Weighted cluster bounds for the pair-hopping model on a chain with triangles, four-rings and four sites per cell at n = 7/8

Spin-½ electrons move on an infinite one-dimensional lattice with sites A, B, C and D in each cell. Each cell's bonds, with the far end's cell offset in brackets, are of five types:
  α: A–C, B–C
  β: A–D, B–D
  γ: C–D
  δ: C–A(1), C–B(1)
  ζ: D–D(1)
Coordination numbers are 3 for A and B, and 5 for C and D.

  H = Σ_bonds [−t T_ij − W P_ij] + Σ_sites U d_i,

with T_ij = Σ_σ (c†_iσ c_jσ + h.c.), n_i = n_i↑ + n_i↓, d_i = n_i↑ n_i↓ and P_ij = c†_i↑ c†_i↓ c_j↓ c_j↑ + h.c. Here t = 1, W = −1 and U = −2. There are n = 7/8 electrons per site, or 7/2 per cell, and e is the ground-state energy per site. How well do clusters of 2 to 8 sites bound e from below?

Bounds are rounded outwards (lower ones down, upper ones up), and levels are rounded down unless marked “about”. Unless stated otherwise, gaps and percentages come from the printed numbers.

Single bonds. Sharing each site's terms equally among its bonds writes H − μ Σ n_i, with μ = −3, as a sum of two-site operators h.
  α, 2 per cell (1 = A, 2 = C): h = −T_12 + P_12 − (2/3) d_1 − 0.4 d_2 + n_1 + 0.6 n_2. With N = 0 to 4 electrons the lowest levels are 0, 0.8 − 0.2√26 ≥ −0.2199, −0.2750, 28/15 − (1/15)√226 ≥ 0.8644 and 32/15.
  β, 2 per cell (1 = A, 2 = D): the same h as α.
  γ, 1 per cell (1 = C, 2 = D): h = −T_12 + P_12 − 0.4(d_1 + d_2) + 0.6(n_1 + n_2). The levels are 0, −0.4, 1.5 − 0.1√409 ≥ −0.5224, 0.4 and 1.6.
  δ, 2 per cell (1 = C, 2 = A): h = −T_12 + P_12 − 0.4 d_1 − (2/3) d_2 + 0.6 n_1 + n_2. The levels are 0, 0.8 − 0.2√26 ≥ −0.2199, −0.2750, 28/15 − (1/15)√226 ≥ 0.8644 and 32/15.
  ζ, 1 per cell (1 = D, 2 = D): the same h as γ.
A cell has ⟨Σ n_i⟩ = 3.5, so e ≥ [2 × (−0.275) + 2 × (−0.275) − 0.5224 + 2 × (−0.275) − 0.5224 − 3 × 3.5]/4 = −3.2987.

Upper bounds come from trial states. Uncorrelated sites, filled at random so as to minimize just the on-site terms, have energy −0.875. A BCS state (on-site pair amplitudes up to 0.34) gives e ≤ −1.8945. Matrix-product states of bond dimension 16, 40 and 100 give e ≤ −1.9445, −1.9868 and −1.9976. A gap is the distance from a lower bound to −1.9976, relative to the energy −0.875 + 1.9976 = 1.1226 gained over the uncorrelated sites.

Anderson's clusters. Averaging a ground state over the lattice's symmetries keeps its energy and gives equivalent terms equal means. The equivalent sites are A ~ B. So if a cluster operator h has the same total coefficient, for each type of term, as one cell of H − μ Σ n_i, then 4e − 3.5μ = ⟨h⟩, which is at least the lowest level λ of h over all sectors of particle number and Sᶻ. Each bound has its own best μ, and a cluster's means refer to a mixture of the lowest states of h with the right density. Several clusters (I, II, …) may share h, and then their λ add. In equal sharing, each of them counts once for every symmetric copy that it has per cell. The table gives the lower bound on e when each total is shared equally, and when the shares are optimized. Sites are named by position, so B1 is site B of cell 1.
row | sites | shape | bonds | largest sector | equal weights | optimized | gap | seconds
(a) | A0 C0 D0; C0 A1 B1; C0 D0 D1 | triangle; path; path | 1α 1β 1γ; 2δ; 1γ 1ζ | 9 | −2.8443 | −2.7297 | 65% | 0.1
(b) | A0 C0 D0; C0 A1 D1; D0 A1 D1 | triangle; path; path | 1α 1β 1γ; 1β 1δ; 1β 1ζ | 9 | −2.8893 | −2.7229 | 65% | 0.1
(c) | C0 A1 C1 D1; C0 D0 A1 D1 | triangle, one dangling site; 4-ring | 1α 1β 1γ 1δ; 1β 1γ 1δ 1ζ | 36 | −2.6553 | −2.4730 | 42% | 0.2
(d) | C0 A1 C1 D1; A0 C0 D0 D1 | triangle, one dangling site; triangle, one dangling site | 1α 1β 1γ 1δ; 1α 1β 1γ 1ζ | 36 | −2.5919 | −2.4578 | 41% | 0.2
(e) | A0 C0 D0 A1 D1 | triangle, 4-ring | 1α 2β 1γ 1δ 1ζ | 100 | −2.4557 | −2.3955 | 35% | 0.1
(f) | C0 D0 A1 C1 D1 | triangle, 4-ring | 1α 1β 2γ 1δ 1ζ | 100 | −2.4747 | −2.3655 | 33% | 0.1
(g) | C0 D0 A1 B1 C1 D1 | two triangles, four 4-rings | 2α 2β 2γ 2δ 1ζ | 400 | −2.3257 | −2.2407 | 22% | 0.3
(h) | A0 C0 D0 A1 B1 C1 D1 | three triangles, four 4-rings | 3α 3β 2γ 2δ 1ζ | 1225 | −2.2687 | −2.1941 | 18% | 0.9
(i) | C0 D0 A1 B1 C1 D1 D2 | two triangles, four 4-rings, one dangling site | 2α 2β 2γ 2δ 2ζ | 1225 | −2.3111 | −2.2099 | 19% | 1
(j) | A0 B0 C0 D0 A1 B1 C1 D1 | four triangles, four 4-rings | 4α 4β 2γ 2δ 1ζ | 4900 | −2.1929 | −2.1295 | 12% | 4

Number the sites as listed, from 1. Row (e) has bonds α 12, β 13 45, γ 23, δ 24, ζ 35. Its optimized weights, at μ = −0.95, round to
  h = −2 T_12 − 1.2 T_13 − 0.8 T_45 − T_23 − 2 T_24 − T_35 + 2 P_12 + 1.35 P_13 + 0.65 P_45 + P_23 + 2 P_24 + P_35 − 2.24 d_1 − 1.76 d_4 − 2 d_2 − 1.67 d_3 − 0.33 d_5 + 0.86 n_1 + 1.04 n_4 + 0.95 n_2 + 0.71 n_3 + 0.24 n_5.
With 0, 1, 2, … electrons the lowest levels are about 0.00, −2.65, −5.07, −5.40, −6.258, −6.215, −6.257, −5.40, −4.52, −2.39, −0.40. The proved minimum gives e ≥ [−6.2577 − 0.95 × 3.5]/4 ≥ −2.3957. A separate certificate, not shown, has less rounded coefficients, and its own minimum over all particle numbers gives −2.3955.

Row (f) has bonds α 34, β 35, γ 12 45, δ 13, ζ 25. Its optimized weights, at μ = −1.23, round to
  h = −2 T_34 − 2 T_35 − 0.14 T_12 − 0.86 T_45 − 2 T_13 − T_25 + 2 P_34 + 2 P_35 − 0.11 P_12 + 1.11 P_45 + 2 P_13 + P_25 − 4 d_3 − 0.71 d_1 − 1.29 d_4 + 0.3 d_2 − 2.3 d_5 + 2.46 n_3 + 0.71 n_1 + 0.52 n_4 + 0.13 n_2 + 1.1 n_5.
The levels are about 0.00, −2.47, −4.80, −5.156, −5.157, −5.10, −5.162, −4.57, −3.66, −0.48, 1.84. The proved minimum gives e ≥ [−5.1623 − 1.23 × 3.5]/4 ≥ −2.3669. A separate certificate with less rounded coefficients gives −2.3655.

Row (g) has bonds α 35 45, β 36 46, γ 12 56, δ 13 14, ζ 26. Its optimized weights, at μ = −1.37, round to
  h = −2(T_35 + T_45)/2 − 2(T_36 + T_46)/2 − 0.28 T_12 − 0.72 T_56 − 2(T_13 + T_14)/2 − T_26 + 2(P_35 + P_45)/2 + 2(P_36 + P_46)/2 − 0.29 P_12 + 1.29 P_56 + 2(P_13 + P_14)/2 + P_26 − 4(d_3 + d_4)/2 − 0.25 d_1 − 1.75 d_5 + 0.08 d_2 − 2.08 d_6 + 2.74(n_3 + n_4)/2 + 0.47 n_1 + 0.9 n_5 + 0.17 n_2 + 1.2 n_6.
The levels are about 0.00, −1.80, −3.42, −3.63, −4.172, −4.162, −4.169, −3.67, −3.13, −1.93, −0.89, 1.00, 2.96. The proved minimum gives e ≥ [−4.1719 − 1.37 × 3.5]/4 ≥ −2.2418. A separate certificate with less rounded coefficients gives −2.2407.

Row (j) has bonds α 13 23 57 67, β 14 24 58 68, γ 34 78, δ 35 36, ζ 48. In its certificate, at μ = −1.08, h is the sum over rows of the coefficient times the average of the operators.
operators | equal share | mean at equal shares (uncertified) | optimized coefficient, rounded
T_ij on α bonds, total −2:
  T_13, T_23 | 1/2 | 0.49 | −1.52
  T_57, T_67 | 1/2 | 0.71 | −0.48
T_ij on β bonds, total −2:
  T_14, T_24 | 1/2 | 0.64 | −0.89
  T_58, T_68 | 1/2 | 0.54 | −1.11
T_ij on γ bonds, total −1:
  T_34 | 1/2 | 0.46 | −0.78
  T_78 | 1/2 | 0.77 | −0.22
d_i on A and B, total −4:
  d_1, d_2 | 1/2 | 0.24 | −1.14
  d_5, d_6 | 1/2 | 0.36 | −2.86
d_i on C, total −2:
  d_3 | 1/2 | 0.32 | −2.1
  d_7 | 1/2 | 0.17 | 0.1
d_i on D, total −2:
  d_4 | 1/2 | 0.44 | −1.21
  d_8 | 1/2 | 0.25 | −0.79
P_ij on α bonds, total 2:
  P_13, P_23 | 1/2 | −0.07 | 1.54
  P_57, P_67 | 1/2 | −0.17 | 0.46
P_ij on β bonds, total 2:
  P_14, P_24 | 1/2 | −0.10 | 1.15
  P_58, P_68 | 1/2 | −0.15 | 0.85
P_ij on γ bonds, total 1:
  P_34 | 1/2 | −0.07 | 0.61
  P_78 | 1/2 | 0.13 | 0.39
n_i on A and B, total 2.16:
  n_1, n_2 | 1/2 | 0.67 | 0.5
  n_5, n_6 | 1/2 | 1.01 | 1.66
n_i on C, total 1.08:
  n_3 | 1/2 | 0.99 | 1.13
  n_7 | 1/2 | 0.62 | −0.05
n_i on D, total 1.08:
  n_4 | 1/2 | 1.20 | 0.62
  n_8 | 1/2 | 0.83 | 0.46
The terms that leave no choice add −2(T_35 + T_36)/2 − T_48 + 2(P_35 + P_36)/2 + P_48.
The levels are about 0.00, −1.68, −3.36, −3.70, −4.51, −4.56, −4.739, −4.717, −4.739, −4.61, −4.54, −4.23, −4.02, −3.23, −2.44, −0.79, 0.64. The proved minimum gives e ≥ [−4.7391 − 1.08 × 3.5]/4 ≥ −2.1298. A separate certificate with less rounded coefficients gives −2.1295. Equal weights let ⟨n_4⟩ exceed ⟨n_8⟩ by 0.37, and the optimum brings both to about 0.97.

Reweighting (j) gains 0.0634, or 32% of its gap at equal weights. By the unrounded bounds of separate runs, reweighting only n_i gives 37% of that gain, only d_i gives 22%, only T_ij gives 11% and only P_ij gives 11%. Reweighting all but n_i gives 63%, all but d_i gives 72%, all but T_ij gives 60% and all but P_ij gives 77%.

The gap 0.1319 of (j) splits among the terms of H by the difference of their uncertified means:
term | coefficient per site | mean in the bound | in the best trial state | part of the gap
T_ij on α bonds | −0.5 | 0.648 | 0.602 | 0.023
T_ij on β bonds | −0.5 | 0.567 | 0.585 | −0.009
T_ij on γ bonds | −0.25 | 0.573 | 0.579 | −0.002
T_ij on δ bonds | −0.5 | 0.621 | 0.556 | 0.033
T_ij on ζ bonds | −0.25 | 0.815 | 0.509 | 0.077
d_i on A and B | −1 | 0.262 | 0.263 | −0.001
d_i on C | −0.5 | 0.346 | 0.353 | −0.004
d_i on D | −0.5 | 0.323 | 0.314 | 0.005
P_ij on α bonds | 0.5 | −0.106 | −0.062 | 0.022
P_ij on β bonds | 0.5 | −0.160 | −0.222 | −0.031
P_ij on γ bonds | 0.25 | 0.004 | 0.027 | 0.006
P_ij on δ bonds | 0.5 | −0.203 | −0.214 | −0.006
P_ij on ζ bonds | 0.25 | −0.139 | −0.062 | 0.019

Result: −2.1295 ≤ e ≤ −1.9976, a gap of 12%. The lower bound comes from the separate certificate for row (j). The best mean-field energy found, −1.8945, is too high by 0.1031 to 0.2350.